Onsager's bound for 91 line charges in a round harmonic trap

91 classical line charges (or point vortices) move in a plane, each of charge q = 1. A pair at distance r has the energy −qq′ ln r, and the trap gives each particle ρ²/2, where ρ is its distance from the centre. Enclose the lowest energy E₀.

Bounds are rounded outwards (lower ones down, upper ones up). Gaps come from the printed bounds.

Onsager's idea is to smear each charge over a disc of radius a. By Newton's theorem that can only lower the repulsions, and it adds the self-energy q²(1/8 − ½ ln a). The result is a charged fluid, whose energy is convex in its density, so it can't lie below the fluid's equilibrium.

The fluid. A layer that encloses the charge y balances at ρ² = y, and adds (y/2)(1 − ln y) per unit charge, whose integral is y²(3/8 − ¼ ln y). Here y runs from 0 to 91, so ρ runs from 0 to 9.5394 and the energy is −6233.232.

Smearing also raises a particle's trap energy by (1/4)qa². The two costs are least at a² = q, when the disc has the fluid's density, and then total q²(3/8 − ½ ln a). So a = 1, and with the unrounded a each particle costs 0.375. Subtracting 34.125 gives E₀ ≥ −6267.357.

The best of 300 numerical descents gives −6267.357 ≤ E₀ ≤ −6267.031. Its particles lie at these ρ:
fluid | crystal | 2a | median distance to the nearest particle
0.00–9.54 | 91 at 0.00–8.74 | 2.00 | 1.79

Overlapping discs account for 15.3% of the gap (uncertified, from unrounded values): 180 pairs within 2.00, the closest at 1.71. The rest is the smeared crystal's energy above the fluid's. Relative to Σq² = 91, the gap is 0.36%. Other shapes, each at its best size, do no better:
smearing | lower bound | gap
hollow rings | −6271.76 | 5.2%
Gaussian clouds | −6269.12 | 2.3%